The Neumann gap of a polyomino of 23 squares

· · A · B C D ·
E F G H I J K L
M N O P Q · R ·
S T U V · · W ·

With ∂ψ/∂n = 0 on the boundary of these 23 unit squares, the continuum −∇² has λ₁ = 0. Bound λ₂. Refine the bounds with high-order elements.

Bounds are rounded outwards (lower ones down, upper ones up). Widths come from the printed bounds.

Let m be the mean of ψ on a square. Over adjacent pairs, Σ(m − m′)² ≤ ∫|∇ψ|², and the variance within the squares is at most ∫|∇ψ|²/π². Adding the variances between and within them gives 1/λ₂ ≤ 1/a + 1/π², where a is the gap of the squares' graph Laplacian.

Dropping CJ, DK, EM, FN, GO, IQ, ST, TU and UV leaves a tree. Join every pair of squares by its path. By Cauchy–Schwarz, 23/a is at most the largest total length of the paths through one link.

link | smaller side | sizes | each side's summed distances to it | total length
HI | BCDIJKLRW | 9, 14 | 19, 34 | 9×14 + 14×19 + 9×34 = 698
HP | MNOPQSTUV | 9, 14 | 17, 36 | 9×14 + 14×17 + 9×36 = 688
OP | MNOSTU | 6, 17 | 9, 52 | 6×17 + 17×9 + 6×52 = 567
IJ | JKLRW | 5, 18 | 8, 54 | 5×18 + 18×8 + 5×54 = 504
JK | KLRW | 4, 19 | 4, 72 | 4×19 + 19×4 + 4×72 = 440
NO | MNST | 4, 19 | 4, 70 | 4×19 + 19×4 + 4×70 = 432
GH | AEFG | 4, 19 | 4, 54 | 4×19 + 19×4 + 4×54 = 368
BI | BCD | 3, 20 | 3, 61 | 3×20 + 20×3 + 3×61 = 303
KR | RW | 2, 21 | 1, 92 | 2×21 + 21×1 + 2×92 = 247
MN | MS | 2, 21 | 1, 90 | 2×21 + 21×1 + 2×90 = 243
BC | CD | 2, 21 | 1, 81 | 2×21 + 21×1 + 2×81 = 225
FG | EF | 2, 21 | 1, 74 | 2×21 + 21×1 + 2×74 = 211
RW | W | 1, 22 | 0, 113 | 22 + 113 = 135
MS | S | 1, 22 | 0, 111 | 22 + 111 = 133
CD | D | 1, 22 | 0, 102 | 22 + 102 = 124
EF | E | 1, 22 | 0, 95 | 22 + 95 = 117
KL | L | 1, 22 | 0, 94 | 22 + 94 = 116
NT | T | 1, 22 | 0, 92 | 22 + 92 = 114
OU | U | 1, 22 | 0, 77 | 22 + 77 = 99
AG | A | 1, 22 | 0, 76 | 22 + 76 = 98
PQ | Q | 1, 22 | 0, 66 | 22 + 66 = 88
PV | V | 1, 22 | 0, 66 | 22 + 66 = 88

So a ≥ 23/698 and λ₂ ≥ 0.0328. The full Laplacian has the diagonal (1, 2, 3, 2, 2, 3, 4, 3, 4, 3, 4, 1, 3, 4, 4, 4, 2, 2, 2, 3, 3, 2, 1). With 0.0938 taken off it, the pivots are 0.906, 1.91, 2.38, 1.49, 1.91, 2.38, 2.38, 2.49, 2.83, 1.79, 2.21, 0.453, 2.24, 2.68, 2.78, 2.82, 0.684, 0.695, 1.25, 0.926, −0.393, 14.8, 0.00053. Only U's is negative, so a > 0.0938 and λ₂ ≥ 0.0929. From above, try a bilinear ψ with these corner values:

  ·   ·  −9  −9   8   9  14  15   ·
−14 −13 −10  −7   3   9  14  17  19
−14 −13 −11  −6  −1   5  16  19  19
−14 −13 −11  −8  −4   0  22  21   ·
−14 −13 −11  −8  −7   ·  23  23   ·

Summed from A to W, ∫|∇ψ|² = (24 + 136 + 150 + 34 + 6 + 40 + 100 + 376 + 312 + 426 + 78 + 16 + 6 + 24 + 106 + 160 + 250 + 118 + 6 + 24 + 54 + 60 + 16)/6 = 1261/3, ∫ψ² = (2766 + 1954 + 4836 + 8116 + 6564 + 4990 + 2650 + 454 + 732 + 4560 + 9840 + 12328 + 6564 + 5196 + 2968 + 892 + 124 + 13744 + 6564 + 5196 + 3276 + 1668 + 17830)/36 = 30953/9 and ∫ψ = −3/4. Without its mean, ψ gives λ₂ ≤ 0.123. On triangles of diameter h, Crouzeix–Raviart elements with Liu's correction, and conforming linear ones, give these lower and upper bounds:

h | edges | lower | upper | width/upper | time
1 | 153 | 0.099 | 0.124 | 20% | 10 ms
1/2 | 582 | 0.1062 | 0.1156 | 8.1% | 30 ms
1/4 | 2268 | 0.1089 | 0.1126 | 3.3% | 70 ms
1/8 | 8952 | 0.1099 | 0.1115 | 1.4% | 0.7 s (also bounding λ₃ to λ₆)

The finest mesh also proves λ₃ ≥ ρ = 0.456. For a normalized trial state u of energy Λ < ρ and a field σ with div σ = −Λu and σ·n = 0 on the walls, let η² = ∫|σ − ∇u|². Lehmann–Goerisch gives 1/λ₂ ≤ 1/Λ + ρη²/(Λ²(ρ − Λ)).

degree | triangles | η² | lower | upper Λ | width/upper | time
2 | 92 | 0.0029 | 0.1090 | 0.1128 | 3.4% | 30 ms
3 | 284, graded | 3.704×10⁻⁵ | 0.110677 | 0.11072688 | 0.045% | 60 ms
4 | 476, graded | 1.0×10⁻⁶ | 0.1106997 | 0.1107011 | 0.0013% | 0.2 s